The anatomy of a DQG certificate for CNNO, (10e, 10o)

The model geometry is planar Cs, with these bond lengths in Å: N1–O 1.17; N1–N2 1.42; C–N2 1.19. Angles: O–N1–N2 114°, C–N2–N1 157°. Dihedral: O–N1–N2–C 180°. H is the Coulomb Hamiltonian of 10 electrons in the 10 natural orbitals of a ¹A′ CASSCF/cc-pVDZ solution, with 9 inner orbitals (9 a′) kept full. This finite model is defined by its integrals in double precision, and its lower bounds say nothing about the continuum.

Orbitals (Cs labels; main atomic weights):
1 (a′): σ(N1–O); O 2p 52%, N1 2p 41%
2 (a′): σ(N1–N2); N1 2p 42%, N2 2p 34%
3 (a″): π(N1–N2, C–N2); N2 2p 64%, C 2p 25%
4 (a′): in-plane π(C–N2); N2 2p 64%, C 2p 30%
5 (a″): π(N1–O); O 2p 56%, N1 2p 35%
6 (a″): π*(N1–O); N1 2p 51%, O 2p 42%
7 (a′): in-plane π*(C–N2); C 2p 58%, N2 2p 26%
8 (a″): π*(C–N2); C 2p 60%, N2 2p 30%
9 (a′): σ*(N1–N2); N1 2p 27%, N2 2p 22%, N1 2s 19%
10 (a′): σ*(N1–O); N1 2p 46%, O 2p 24%

The determinant Φ with occupations |2222200000⟩ lies at −221.4708 hartree. E is H's lowest singlet eigenvalue, in millihartree (mEh) from there, and −E will be called the correlation energy. Which spin and symmetry blocks of the D, Q and G conditions carry the lower bound, and which squares hold its slack?

Energy bounds are rounded outwards (lower ones down, upper ones up). The gaps and percentages that follow come from the printed numbers, except the channels' shares in Φ and Ψ, which are rounded to add up to 100%.

⟨H⟩ is linear in the one- and two-electron density matrices (the moments), so its minimum under conditions that every state obeys is a lower bound, here certified in interval arithmetic. The minimizing moments are called the optimum. With annihilators a, occupations n = a†a and their total N, ⟨B†B⟩ ≥ 0 for any linear combination B of monomials aa (D), a†a† (Q) or a†a (G). The moments are spin-invariant, and obey the sum rules ⟨X(N − 10)⟩ = ⟨XS_z⟩ = 0 for X = 1 or a†a. So the 10 electrons form 15 singlet and 30 triplet pairs, as do the 10 holes. The singlet operators are P(p,q) = (a_p↑a_q↓ + a_q↑a_p↓)/√2, P(p,p) = a_p↑a_p↓ and C(p,q) = (a†_p↑a_q↑ + a†_p↓a_q↓)/√2, and the triplets are represented by R(p,q) = a_p↑a_q↑ and M(p,q) = a†_p↑a_q↓. Each condition thus splits into a singlet and a triplet channel, which are matrices with a row for each operator.

Full CI (9,772 ¹A′ functions) gives a state Ψ with the leading weights |2222200000⟩ 0.885, |2222020000⟩ 0.030, |2211201100⟩ 0.013, |2220202000⟩ 0.013, |2202200200⟩ 0.0081, |1222110001⟩ 0.0070 and occupations 1.976, 1.968, 1.953, 1.947, 1.914, 0.087, 0.055, 0.047, 0.032, 0.023. Ψ proves E ≤ −202.5 and is numerically exact, so a lower bound's gap to that is its own slack. DQG gives E ≥ −226.0 in 3.4 s, a gap of 23.5 mEh, or 12% of the correlation energy.

The multipliers found write H − L = Σ w B†B, with L the bound and w ≥ 0 in mEh, up to the sum rules and the spin average. So in Φ the squares add up to −L = 226 mEh. These are the largest, with the leading terms of each normalized B (all such details are uncertified).
block | terms of B that annihilate Φ | its other terms | w | ⟨B†B⟩ in Φ | product
G singlet A′ | 0.67 C(1,10) + 0.42 C(1,9) − 0.33 C(5,6) + … | −0.16 C(6,5) − 0.12 C(2,2) + 0.09 C(10,1) + 0.08 C(4,4) + 0.06 C(9,1) + … | 1589 | 0.045 | 71.5
G singlet A′ | 0.56 C(4,7) + 0.53 C(3,8) − 0.21 C(2,9) + … | −0.17 C(2,2) + 0.16 C(7,4) + 0.15 C(8,3) + 0.13 C(4,4) + 0.10 C(3,3) + … | 1028 | 0.056 | 57.6
G singlet A′ | 0.38 C(2,9) − 0.28 C(10,10) + 0.26 C(8,8) + … | −0.35 C(1,1) + 0.25 C(4,4) + 0.22 C(3,3) − 0.22 C(5,5) + 0.10 C(2,2) + … | 2113 | 0.012 | 25.4
G triplet A′ | 0.40 M(1,10) + 0.37 M(2,9) − 0.30 M(2,10) + … | −0.07 M(9,2) + 0.06 M(6,5) + 0.04 M(8,3) + 0.04 M(7,4) − 0.04 M(10,1) + … | 606 | 0.017 | 10.3
That is 73% of the sum.

In Ψ they add up to the gap, and the bound would be exact if every B annihilated Ψ. These are the largest there.
block | terms of B that annihilate Φ | its other terms | w | ⟨B†B⟩ in Ψ | product
G singlet A′ | 0.38 C(2,9) − 0.28 C(10,10) + 0.26 C(8,8) + … | −0.35 C(1,1) + 0.25 C(4,4) + 0.22 C(3,3) − 0.22 C(5,5) + 0.10 C(2,2) + … | 2113 | 0.00095 | 2.01
G singlet A′ | 0.56 C(4,7) + 0.53 C(3,8) − 0.21 C(2,9) + … | −0.17 C(2,2) + 0.16 C(7,4) + 0.15 C(8,3) + 0.13 C(4,4) + 0.10 C(3,3) + … | 1028 | 0.0016 | 1.64
G singlet A′ | 0.67 C(1,10) + 0.42 C(1,9) − 0.33 C(5,6) + … | −0.16 C(6,5) − 0.12 C(2,2) + 0.09 C(10,1) + 0.08 C(4,4) + 0.06 C(9,1) + … | 1589 | 0.00091 | 1.45
G singlet A′ | 0.50 C(2,9) − 0.39 C(1,10) + 0.33 C(9,10) + … | −0.30 C(2,2) + 0.24 C(1,1) + 0.07 C(5,5) + … | 600 | 0.0015 | 0.900
That is 26% of the sum.

Each channel's share of those two sums, over all its squares before rounding, and the bound without it:
channel | rows | in Φ | in Ψ | E ≥ without it | factor on the gap
D singlet | 55 | 6% | 6% | −233.1 | ×1.30
D triplet | 45 | < 1% | 5% | −227.6 | ×1.07
Q singlet | 55 | 5% | 5% | −232.2 | ×1.26
Q triplet | 45 | < 1% | 4% | −227.4 | ×1.06
G singlet | 100 | 76% | 66% | −2943 | ×117
G triplet | 100 | 13% | 14% | −249.5 | ×2.00

Without the G singlet, the optimum violates G, for example on orbitals 1 [σ(N1–O)], 4 [in-plane π(C–N2)] and 8 [π*(C–N2)]. Take B₁ = n₁↑, B₂ = n₄↓ and B₃ = n₈↓.
rounded mean of | Ψ | optimum
B₁†B₁ = n₁↑ | 0.988 | 0.516
B₂†B₂ = n₄↓ | 0.974 | 0.503
B₃†B₃ = n₈↓ | 0.024 | 0.482
B₁†B₂ = n₁↑n₄↓ | 0.962 | 0.491
B₁†B₃ = n₁↑n₈↓ | 0.023 | 0.466
B₂†B₃ = n₄↓n₈↓ | 0.019 | 0.012
For B = B₁ − B₂ − B₃, the last column gives ⟨B†B⟩ = 0.516 + 0.503 + 0.482 − 2×0.491 − 2×0.466 + 2×0.012 = −0.389, against 0.054 in Ψ.

Without the G triplet, the optimum violates G, for example on orbitals 4 [in-plane π(C–N2)] and 7 [in-plane π*(C–N2)]. Take B₁ = a†₄↑a₄↓ and B₂ = a†₇↑a₇↓.
rounded mean of | Ψ | optimum
B₁†B₁ = (1−n₄↑)n₄↓ = n₄↓ − n₄↑n₄↓ | 0.011 | 0.003
B₂†B₂ = (1−n₇↑)n₇↓ = n₇↓ − n₇↑n₇↓ | 0.011 | 0.003
B₁†B₂ = a†₄↓a₄↑a†₇↑a₇↓ = a†₄↓a†₇↑a₇↓a₄↑ | −0.008 | −0.011
In the last column the cross term's size exceeds the Cauchy–Schwarz limit √(0.003×0.003) = 0.003. For B = B₁ + B₂, ⟨B†B⟩ = 0.003 + 0.003 − 2×0.011 = −0.016, against 0.006 in Ψ.

Without the D singlet, the optimum violates D, for example on orbitals 5 [π(N1–O)], 6 [π*(N1–O)] and 9 [σ*(N1–N2)]. Take B₁ = a₅↓a₅↑, B₂ = a₆↓a₆↑ and B₃ = a₉↓a₉↑.
rounded mean of | Ψ | optimum
B₁†B₁ = n₅↑n₅↓ | 0.947 | 0.946
B₂†B₂ = n₆↑n₆↓ | 0.035 | 0.038
B₃†B₃ = n₉↑n₉↓ | 0.007 | 0.006
B₁†B₂ = a†₅↑a†₅↓a₆↓a₆↑ | −0.176 | −0.194
B₁†B₃ = a†₅↑a†₅↓a₉↓a₉↑ | −0.007 | −0.030
B₂†B₃ = a†₆↑a†₆↓a₉↓a₉↑ | 0.002 | −0.010
For B = B₁ + 4B₂ + 3B₃, the last column gives ⟨B†B⟩ = 0.946 + 16×0.038 + 9×0.006 − 8×0.194 − 6×0.030 − 24×0.010 = −0.364, against 0.168 in Ψ.

Without the Q singlet, the optimum violates Q, for example on orbitals 3 [π(N1–N2, C–N2)], 5 [π(N1–O)] and 6 [π*(N1–O)]. Take B₁ = a†₆↑a†₆↓, B₂ = a†₅↑a†₅↓ and B₃ = a†₃↑a†₃↓.
rounded mean of | Ψ | optimum
B₁†B₁ = (1−n₆↑)(1−n₆↓) = 1 − n₆↑ − n₆↓ + n₆↑n₆↓ | 0.948 | 0.941
B₂†B₂ = (1−n₅↑)(1−n₅↓) = 1 − n₅↑ − n₅↓ + n₅↑n₅↓ | 0.034 | 0.035
B₃†B₃ = (1−n₃↑)(1−n₃↓) = 1 − n₃↑ − n₃↓ + n₃↑n₃↓ | 0.010 | 0.010
B₁†B₂ = a₆↓a₆↑a†₅↑a†₅↓ = a†₅↑a†₅↓a₆↓a₆↑ | −0.176 | −0.194
B₁†B₃ = a₆↓a₆↑a†₃↑a†₃↓ = a†₃↑a†₃↓a₆↓a₆↑ | −0.016 | −0.069
B₂†B₃ = a₅↓a₅↑a†₃↑a†₃↓ = a†₃↑a†₃↓a₅↓a₅↑ | 0.004 | −0.002
For B = B₁ + 3B₂ + 2B₃, the last column gives ⟨B†B⟩ = 0.941 + 9×0.035 + 4×0.010 − 6×0.194 − 4×0.069 − 12×0.002 = −0.168, against 0.222 in Ψ.

Without the D triplet, the optimum violates D, for example on orbitals 4 [in-plane π(C–N2)], 7 [in-plane π*(C–N2)] and 9 [σ*(N1–N2)]. Take B₁ = a₉↑a₄↑ and B₂ = a₇↑a₄↑.
rounded mean of | Ψ | optimum
B₁†B₁ = n₄↑n₉↑ | 0.0139 | 0.0140
B₂†B₂ = n₄↑n₇↑ | 0.0033 | 0.0002
B₁†B₂ = n₄↑a†₉↑a₇↑ | −0.0041 | −0.0041
In the last column the cross term's size exceeds the Cauchy–Schwarz limit √(0.0140×0.0002) = 0.0017. For B = B₁ + 3B₂, ⟨B†B⟩ = 0.0140 + 9×0.0002 − 6×0.0041 = −0.0088, against 0.0190 in Ψ.

Dropping a single symmetry block of G gives these lower bounds, and factors on the gap.
symmetry | rows | singlet | triplet
A′ | 52 | −2939 (×116) | −249.3 (×1.99)
A″ | 48 | −240.3 (×1.61) | −226.3 (×1.01)